Temple and Schur bounds for Mn₄ as an open chain of 4

Sites 1, 4 are Mn³⁺ (s = 2); sites 2, 3 are Mn²⁺ (s = 5/2). H = Σ J Sᵢ·Sⱼ over 3 bonds (model values, cm⁻¹):
J = 11 on 1–2
J = 10 on 3–4
J = 2 on 2–3
Bound E(S), the lowest energy of total spin S, and find the ground state's spin.

Bounds are rounded outwards (lower ones down, upper ones up), and the squared elements w and the terms of Schur's sum are rounded up. Errors and differences come from the printed numbers.

With S(…) summing spins, H is H₀ = 11 S₁·S₂ + 10 S₃·S₄ plus V = 2 S₂·S₃. If S(1,2) and S(3,4) have spins a and b, H₀ has Kambe's levels ε = 5.5 a(a+1) + 5 b(b+1) − 154.875. Also 2 S₂·S₃ ≥ −2×(5/2)×(5/2 + 1) = −17.5.

By Weyl, a sector's nth level is at least its nth ε − 17.5; ρ is this bound for n = 2. Its first Kambe state has ⟨H⟩ = η ≥ E, where each bond of V adds J × projection factors × the dot product of the groups it joins. V's squared elements w to other states follow from 6j symbols, and only nonzero ones are listed. Temple gives E ≥ η − Σw/(ρ − η) if η < ρ. The Schur complement gives E ≥ L if L < ρ and Σ w/(ε − 17.5 − L) ≤ η − L.

S = 0, 5 multiplets: (a, b) = (1/2, 1/2) at ε = −147, (3/2, 3/2) at −115.5, (5/2, 5/2) at −63, (7/2, 7/2) at 10.5, …
  η = −147 + 2×(7/3)×(7/3)×(−3/4) = −931/6, between −155.167 and −155.166, and ρ = −133.
  To (3/2, 3/2) at −115.5: w = 2²×98/9 < 43.56
  Temple: E ≥ −155.167 − 43.56/22.166 ≥ −157.14.
  Schur: L = −156.99 works, as 43.56/23.99 ≤ 1.816 ≤ 1.823.

S = 1, 13 multiplets: (a, b) = (1/2, 1/2) at ε = −147, (1/2, 3/2) at −132, (3/2, 1/2) at −130.5, (3/2, 3/2) at −115.5, …
  η = −147 + 2×(7/3)×(7/3)×(1/4) = −2597/18, between −144.278 and −144.277, and ρ = −149.5.
  To (1/2, 3/2) at −132: w = 2²×686/81 < 33.88
  To (3/2, 1/2) at −130.5: w = 2²×686/81 < 33.88
  To (3/2, 3/2) at −115.5: w = 2²×490/81 < 24.2
  Temple fails, as η ≥ ρ.
  Schur: L = −155.51 works, as 33.88/6.01 + 33.88/7.51 + 24.2/22.51 ≤ 5.638 + 4.512 + 1.076 = 11.226 ≤ 11.232.

S = 2, 18 multiplets: (a, b) = (1/2, 3/2) at ε = −132, (3/2, 1/2) at −130.5, (3/2, 3/2) at −115.5, (1/2, 5/2) at −107, …
  η = −132 + 2×(7/3)×(13/15)×(3/4) = −3869/30, between −128.967 and −128.966, and ρ = −148.
  To (3/2, 1/2) at −130.5: w = 2²×49/9 < 21.78
  To (3/2, 3/2) at −115.5: w = 2²×1183/225 < 21.04
  To (1/2, 5/2) at −107: w = 2²×196/25 = 31.36
  To (3/2, 5/2) at −90.5: w = 2²×98/25 = 15.68
  Temple fails, as η ≥ ρ.
  Schur: L = −149.26 works, as 21.78/1.26 + 21.04/16.26 + 31.36/24.76 + 15.68/41.26 ≤ 17.286 + 1.294 + 1.267 + 0.381 = 20.228 ≤ 20.293.

Diagonalization certifies −156.41543 ≤ E(0) ≤ −156.41542. Errors from that upper end, relative to η − E ≈ −155.166 + 156.41542 = 1.24942, with Schur and Ritz keeping the lowest Kambe states exactly:
  Weyl: ≥ −164.5 (647%)
  Temple: ≥ −157.14 (58%)
  1 state: ≥ −156.99 (46%), ≤ −155.166 (100%)
  2 states: ≥ −156.4173 (0.15%), ≤ −156.401 (1.2%)
  3 states: ≥ −156.41544 (<0.01%), ≤ −156.41540 (<0.01%)
Second-order perturbation theory, −155.166 − 43.56/31.5 ≈ −156.55, is too low by 11% of η − E.

For other spins Weyl gives E(3) ≥ −133 from (3/2, 3/2), E(4) ≥ −108 from (3/2, 5/2), E(5) ≥ −80.5 from (5/2, 5/2), and no less for the rest. So S = 0 is lowest, by between −155.51 + 156.41542 = 0.90542 and −144.277 + 156.41543 = 12.13843 cm⁻¹.